A correlation in the spin-1 Ising ferromagnet in a field on the NbO net

The infinite NbO net has sites A, B and C in each cell (x,y,z). The bonds are A–B, A–B(−1,−1,0), A–C, A–C(−1,0,−1), B–C(0,1,0), B–C(0,0,−1) and their translates, where a bare letter means cell 0. Each site has a spin σ = +1, 0 or −1. The Boltzmann weight has a factor (3/2)^(σᵢσⱼ) for each bond and (3/2)^σᵢ for each site. Bound ⟨σᵢσⱼ⟩ on sites B and C(0,1,0), averaged over the lattice's symmetries, in any periodic Gibbs state.

Bounds are rounded outwards (lower ones down, upper ones up), and the gaps between them come from the printed numbers.

Averaging over lattice symmetries keeps a state Gibbs. In a Gibbs state any finite set of free sites has Boltzmann probabilities given its boundary (the Dobrushin–Lanford–Ruelle equations), but the boundary's distribution is unknown. So any quantity's average lies between its least and greatest conditional mean, and terms that average to zero by symmetry may be added to it first. The tables give these conditional means, with one boundary state for each distinct row of means, and in each ⟨X⟩ is the wanted average.

Let site 0 = A be free, with the boundary 1 = B, 2 = B(−1,−1,0), 3 = C, 4 = C(−1,0,−1). Take X = (σ₀σ₁ + σ₀σ₂ + σ₀σ₃ + σ₀σ₄)/4, Y = σ₀ and V = (σ₁ + σ₂ + σ₃ + σ₄)/4. By symmetry ⟨Y⟩ = ⟨V⟩.
boundary | odds +:0:− | X | Y | V | X + (13/6)(Y − V) | X + (2/5)(Y − V)
++++ | 59049:7776:1024 | 0.855208 | 0.855208 | 1 | 0.54149 | 0.7973
+++0 | 6561:1296:256 | 0.583 | 0.777 | 3/4 | 0.642 | 0.594
+++− | 729:216:64 | 0.3295 | 0.6591 | 1/2 | 0.674 | 0.393
++0− | 81:36:16 | 65/532 | 65/133 | 1/4 | 0.639 | 0.218
++−− | 9:6:4 | 0 | 5/19 | 0 | 0.570 | 0.105
+0−− | 1:1:1 | 0 | 0 | −1/4 | 0.542 | 0.100
+−−− | 4:6:9 | 5/38 | −5/19 | −1/2 | 0.645 | 0.226
0−−− | 16:36:81 | 195/532 | −65/133 | −3/4 | 0.933 | 0.471
−−−− | 64:216:729 | 0.659 | −0.659 | −1 | 1.398 | 0.795
X + (13/6)(Y − V) is least at ++++, so ⟨X⟩ ≥ 0.5414. X + (2/5)(Y − V) is greatest at ++++, so ⟨X⟩ ≤ 0.7973.

Using every such identity gives a linear program for the boundary states' probabilities. Each row below adds one set of free sites, which replaces any that it contains. Gaps are relative to |⟨σᵢσⱼ⟩|, which is 0.602 at the last row's midpoint.
region added | unknowns | ⟨σᵢσⱼ⟩ ≥ | ⟨σᵢσⱼ⟩ ≤ | gap | time
each single site | 21 | 0.560 | 0.684 | 21% | <0.01 s
B(−1,−1,0), A | 171 | 0.594 | 0.609 | 2.5% | 0.03 s
A, B, A(1,1,0) | 1,296 | 0.5980 | 0.6063 | 1.4% | 2 s

In row 2, the range is [−0.175, 0.724] from one region and its own symmetries alone, [0.463, 0.637] with identities between single sites and [0.593, 0.610] with those between pairs. With the weight (3/2)^(σᵢσⱼ) changed to w^(σᵢσⱼ), row 2 gives [0.177, 0.195] at w = 8/7, [0.285, 0.316] at w = 5/4, [0.433, 0.897] at w = 2 and [0.206, 0.983] at w = 3.